A one-dimensional mixture of three Bose gases and one Fermi gas with contact repulsion

Spinless particles fill an infinite line, with ħ = 1, total density 1 and pair potentials λc δ(x − x′). We bound the ground-state energy per particle, E, at λ = 0.05, 0.1, 0.5 and 5.

Species | Density | Mass | c with A | c with B | c with C | c with D
A (boson) | 0.3 | 1 | 8 | 3 | 2 | 3
B (boson) | 0.1 | 4 | 3 | 6 | 3 | 3
C (boson) | 0.2 | 2 | 2 | 3 | 3 | 1
D (fermion) | 0.4 | 4 | 3 | 3 | 1 | –

Bounds on E and e(γ) are rounded outwards (lower ones down, upper ones up). Gaps come from the printed numbers.

A Lieb–Liniger gas of density n, inverse mass μ and coupling g has the energy density μn³e(γ)/2, with γ = g/(μn). Here e rises from γ at weak coupling to π²/3, and is enclosed from its integral equation, at the unrounded γ. The lowest state of any symmetry is bosonic, so this is a lower bound for any set of species that share μ and g. Split H into such pieces, where the μ's of those that hold a species add to at most its 1/mass, and the g's of those that hold a pair to at most its λc. The pieces' energies add to a lower bound. Like fermions never meet, so their coupling counts as ∞.

λ | Piece | n | μ | g | γ | e(γ) ≥ | Energy
0.05 | ABCD | 1 | 0.037 | 0.05 | 1.35 | 0.80009 | 0.01480
0.05 | ABC | 0.6 | 0.0071 | 0.0017 | 0.399 | 0.30230 | 0.00023
0.05 | ABD | 0.8 | 0.053 | 0.0983 | 2.32 | 1.1557 | 0.01568
0.05 | AC | 0.5 | 0.28 | 0.0483 | 0.345 | 0.26665 | 0.00467
0.05 | AD | 0.7 | 0.00072 | 0.00166 | 3.29 | 1.4263 | 0.00018
0.05 | BC | 0.3 | 0.152 | 0.05 | 1.10 | 0.68549 | 0.00141
0.05 | BD | 0.5 | 0.0003 | 0.00166 | 11.1 | 2.3809 | 0.00004
0.05 | A | 0.3 | 0.62218 | 0.20004 | 1.07 | 0.67375 | 0.00566
0.05 | B | 0.1 | 0.0006 | 0.09834 | 1640 | 3.2818 | 1×10⁻⁶
0.05 | D | 0.4 | 0.15898 | ∞ | ∞ | 3.2898 | 0.01674
So E ≥ 0.0594. Unused coupling: AD 0.00004, BC 0.0483, BD 0.00004.
0.1 | ABCD | 1 | 0.07 | 0.1 | 1.43 | 0.8327 | 0.02914
0.1 | ABD | 0.8 | 0.1 | 0.2 | 2.50 | 1.211 | 0.03100
0.1 | AC | 0.5 | 0.26 | 0.1 | 0.769 | 0.5206 | 0.00846
0.1 | BC | 0.3 | 0.08 | 0.084 | 3.50 | 1.475 | 0.00159
0.1 | A | 0.3 | 0.57 | 0.4 | 2.34 | 1.162 | 0.00894
0.1 | C | 0.2 | 0.09 | 0.016 | 0.889 | 0.5835 | 0.00021
0.1 | D | 0.4 | 0.08 | ∞ | ∞ | 3.289 | 0.00842
So E ≥ 0.0877. Unused coupling: BB 0.216, BC 0.116.
0.5 | ABCD | 1 | 0.12 | 0.5 | 4.17 | 1.618 | 0.0971
0.5 | ABD | 0.8 | 0.13 | 1 | 9.62 | 2.282 | 0.0759
0.5 | AC | 0.5 | 0.31 | 0.5 | 3.23 | 1.409 | 0.0273
0.5 | A | 0.3 | 0.44 | 2 | 15.2 | 2.577 | 0.0153
0.5 | C | 0.2 | 0.07 | 0.5 | 35.7 | 2.951 | 0.0008
So E ≥ 0.216. Unused coupling: BB 1.5, BC 1.
5 | ABCD | 1 | 0.25 | 5 | 20.0 | 2.724 | 0.3405
5 | AC | 0.5 | 0.25 | 5 | 40.0 | 2.984 | 0.0466
5 | A | 0.3 | 0.5 | 30 | 200 | 3.225 | 0.0218
So E ≥ 0.408. Unused coupling: AB 10, AD 10, BB 25, BC 10, BD 10, CC 5.

From above, a group of species shares one Lieb–Liniger wavefunction, with μ averaged over its particles and g over its pairs. Groups that overlap are independent, and add the mean field λc n n′ for each two of their species. Separate domains divide the line; n is then the density inside one, and its energy is weighted by its share.

λ | Group | Domain (share) | n | μ | g | γ | e(γ) ≤ | Energy
0.05 | A | 1 (1) | 0.3 | 1 | 0.4 | 1.33 | 0.7925 | 0.01070
0.05 | BC | 1 (1) | 0.3 | 5/12 | 1/6 | 1.33 | 0.7925 | 0.00446
0.05 | D | 1 (1) | 0.4 | 0.25 | ∞ | ∞ | 3.290 | 0.02632
Mean field adds 0.03850, so E ≤ 0.0800.
0.1 | A | 1 (1) | 0.3 | 1 | 0.8 | 2.67 | 1.261 | 0.01702
0.1 | BC | 1 (1) | 0.3 | 5/12 | 1/3 | 2.67 | 1.261 | 0.00709
0.1 | D | 1 (1) | 0.4 | 0.25 | ∞ | ∞ | 3.290 | 0.02632
Mean field adds 0.07700, so E ≤ 0.1275.
0.5 | AB | 1 (0.48) | 5/6 | 13/16 | 3 | 4.43 | 1.669 | 0.1883
0.5 | C | 2 (0.52) | 5/13 | 0.5 | 1.5 | 7.80 | 2.127 | 0.0157
0.5 | D | 2 (0.52) | 10/13 | 0.25 | ∞ | ∞ | 3.290 | 0.0973
Mean field adds 0.0769, so E ≤ 0.379.
5 | A | 1 (0.38) | 15/19 | 1 | 40 | 50.7 | 3.046 | 0.2848
5 | B | 2 (0.08) | 1.25 | 0.25 | 30 | 96.0 | 3.158 | 0.0617
5 | C | 3 (0.2) | 1 | 0.5 | 15 | 30.0 | 2.894 | 0.1447
5 | D | 4 (0.34) | 20/17 | 0.25 | ∞ | ∞ | 3.290 | 0.2277
So E ≤ 0.719.

Method | λ = 0.05 | λ = 0.1 | λ = 0.5 | λ = 5
E ≥, pieces of one species (0.03 s per λ) | 0.0390 | 0.0463 | 0.065 | 0.076
E ≥, pieces of up to two species (0.09 s) | 0.0541 | 0.0766 | 0.165 | 0.253
E ≥, pieces of up to three species (0.2 s) | 0.0583 | 0.0854 | 0.200 | 0.353
E ≥, pieces of up to four species (0.2 s) | 0.0594 | 0.0877 | 0.216 | 0.408
E ≤, all independent | 0.0806 | 0.1294 | 0.481 | 4.227
E ≤, one group | 0.8636 | 0.8636 | 0.864 | 0.864
E ≤, all apart | 0.1738 | 0.2433 | 0.482 | 0.719
E ≤, best grouping | 0.0800 | 0.1275 | 0.379 | 0.719
best gap/upper bound | 26% | 31% | 43% | 43%